A sum of squares for a compass model on an infinite decorated chain of four sites per cell

Each site has a spin ½ with Pauli matrices X, Y, Z, and a string is a product of these. H is the sum of h over all shifts of the site numbers by multiples of 4. Enclose the ground-state energy per cell, e₀, for
  (a) h = Y₁Y₄ + Z₁Z₅ + X₂X₄ + X₂X₅ + Z₂Z₆ + Z₃Z₄
  (b) h = −Y₁Y₄ − Z₁Z₅ − Z₂Z₄ − X₂X₅ − Y₂Y₆ − X₃X₄

Bounds are rounded outwards (lower ones down, upper ones up). Unless stated otherwise, percentages come from the rounded numbers as printed.

(a) Giving each term its own lowest eigenvalue, e₀ ≥ −6. The aim is to write the energy as a constant plus squares A†A, whose means cannot be negative. H is unchanged by shifts. Average the ground state over them, and write ≃ between operators that then have equal means. In A†A, two strings with real coefficients leave a cross term only if they commute, and a relative factor i reverses that. Take
  A₁ = 4 + 2Y₁Y₄ + X₂X₄ + 3Z₃Z₄ − iZ₁X₂Y₅ + iY₂X₅Z₆ − X₄X₅
    A₁†A₁ = 33 + 16Y₁Y₄ + 8X₂X₄ + 24Z₃Z₄ − 8X₄X₅ + 4X₁X₂Y₄Y₅ − 2Z₂X₄X₅Z₆ − 2X₂X₅ − 2Z₁Z₂Z₅Z₆ − 2Z₁X₂X₄Z₅
  A₂ = 10 + 4Y₁Y₄ + 10Z₁Z₅ + 5iZ₁X₂Y₅ − X₄X₅
    A₂†A₂ = 242 + 80Y₁Y₄ + 200Z₁Z₅ − 20X₄X₅ − 40X₁X₂Y₄Y₅ + 100X₂X₅ + 10Z₁X₂X₄Z₅
  A₃ = 4 + X₂X₄ + 9X₂X₅ − iZ₁X₂Y₅ − 6iY₂X₅Z₆ + 4X₄X₅
    A₃†A₃ = 151 + 80X₂X₄ + 80X₂X₅ + 50X₄X₅ + 12Z₂X₄X₅Z₆ + 18Z₁Z₅ + 108Z₂Z₆ + 12Z₁Z₂Z₅Z₆ + 8Z₁X₂X₄Z₅
Let W = 10A₁†A₁ + A₂†A₂ + 2A₃†A₃, and compare it with the energy term by term:
operator | coefficient in W | in 240h
Y₁Y₄ | 10·16 + 80 = 240 | 240
Z₁Z₅ | 200 + 2·18 = 236 | 240
X₂X₄ | 10·8 + 2·80 = 240 | 240
X₂X₅ | 10·(−2) + 100 + 2·80 = 240 | 240
Z₂Z₆ | 2·108 = 216 | 240
Z₃Z₄ | 10·24 = 240 | 240
X₄X₅ | 10·(−8) − 20 + 2·50 = 0 | 0
X₁X₂Y₄Y₅ | 10·4 − 40 = 0 | 0
Z₂X₄X₅Z₆ | 10·(−2) + 2·12 = 4 | 0
Z₁Z₂Z₅Z₆ | 10·(−2) + 2·12 = 4 | 0
Z₁X₂X₄Z₅ | 10·(−2) + 10 + 2·8 = 6 | 0
1 | 10·33 + 242 + 2·151 = 874 | 0
So 240h ≃ W − 874 + 4Z₁Z₅ + 24Z₂Z₆ − 4Z₂X₄X₅Z₆ − 4Z₁Z₂Z₅Z₆ − 6Z₁X₂X₄Z₅. As ⟨W⟩ ≥ 0 and no string's mean exceeds 1 in size, e₀ ≥ (−874 − 4 − 24 − 4 − 4 − 6)/240 = −229/60 ≥ −3.8167.

For an upper bound, start from the uniform mixture with Z₃Z₄ = Z₁Z₅ = Z₂Z₆ = −1, repeated every four sites. With c = cos θ and s = sin θ, U = exp(iθG/2) has U†PU = cP + i·sPG if P anticommutes with G. Apply U, with all its repeats, in turn for
  G = X₂Z₃Y₄, c₁ = 24/25, s₁ = −7/25
  G = Y₁Z₃X₄, c₂ = 24/25, s₂ = 7/25
Only products of the fixed strings have nonzero means in the starting state, so ⟨Y₁Y₄⟩ = −c₁s₂ = −168/625, ⟨Z₁Z₅⟩ = −c₂² = −576/625, ⟨X₂X₄⟩ = s₁ = −7/25, ⟨X₂X₅⟩ = 0, ⟨Z₂Z₆⟩ = −c₁² = −576/625, ⟨Z₃Z₄⟩ = −c₁c₂ = −576/625. This gives ⟨h⟩ = −168/625 − 576/625 − 7/25 − 576/625 − 576/625 = −3.3136.

Hence −3.8167 ≤ e₀ ≤ −3.3136, a gap of 15% of the trial energy's depth below the spectrum's mean (at 0). A ring of 12 sites, which the trial state does not fit, gives −2.949 (uncertified).

(b) Term by term, e₀ ≥ −6. Average as before. Take
  A₁ = 6 − 4X₂X₅ − 6Y₂Y₆ + iX₁Y₄Z₅ + 2iX₂Z₄Y₆
    A₁†A₁ = 93 − 48X₂X₅ − 72Y₂Y₆ − 8X₁X₂Y₄Y₅ − 24Z₂Z₄
  A₂ = 2Y₁ − 4Y₄ + 2iZ₂X₄ − 3iX₃Z₄
    A₂†A₂ = 33 − 16Y₁Y₄ − 16Z₂Z₄ − 24X₃X₄
  A₃ = 3Z₁ − 3Z₅ + iX₁Y₄ + iX₂Y₅
    A₃†A₃ = 20 − 18Z₁Z₅ − 6Y₁Y₄ − 6X₂X₅ + 2X₁X₂Y₄Y₅
Let W = A₁†A₁ + 3A₂†A₂ + 4A₃†A₃:
operator | in W | in 72h
Y₁Y₄ | 3·(−16) + 4·(−6) = −72 | −72
Z₁Z₅ | 4·(−18) = −72 | −72
Z₂Z₄ | −24 + 3·(−16) = −72 | −72
X₂X₅ | −48 + 4·(−6) = −72 | −72
Y₂Y₆ | −72 | −72
X₃X₄ | 3·(−24) = −72 | −72
X₁X₂Y₄Y₅ | −8 + 4·2 = 0 | 0
1 | 93 + 3·33 + 4·20 = 272 | 0
So 72h ≃ W − 272. As ⟨W⟩ ≥ 0, e₀ ≥ −34/9 ≥ −3.7778.

For an upper bound, start from the uniform mixture with X₃X₄ = Z₁Z₅ = Y₂Y₆ = 1, repeated every four sites. Apply U, with all its repeats, in turn for
  G = Z₂X₃Y₄, c₁ = 24/25, s₁ = 7/25
  G = Y₁X₃Z₄, c₂ = 24/25, s₂ = −7/25
Then ⟨Y₁Y₄⟩ = −c₁s₂ = 168/625, ⟨Z₁Z₅⟩ = c₂² = 576/625, ⟨Z₂Z₄⟩ = s₁ = 7/25, ⟨X₂X₅⟩ = 0, ⟨Y₂Y₆⟩ = c₁² = 576/625, ⟨X₃X₄⟩ = c₁c₂ = 576/625. This gives ⟨h⟩ = −168/625 − 576/625 − 7/25 − 576/625 − 576/625 = −3.3136.

Hence −3.7778 ≤ e₀ ≤ −3.3136, a gap of 14% of the trial energy's depth below the spectrum's mean (at 0). A ring of 12 sites gives −3.469 (uncertified). Of the unrounded lower bound's slack in that ring, in shares rounded to add up, the squares in turn hold 51%, 22%, 27%.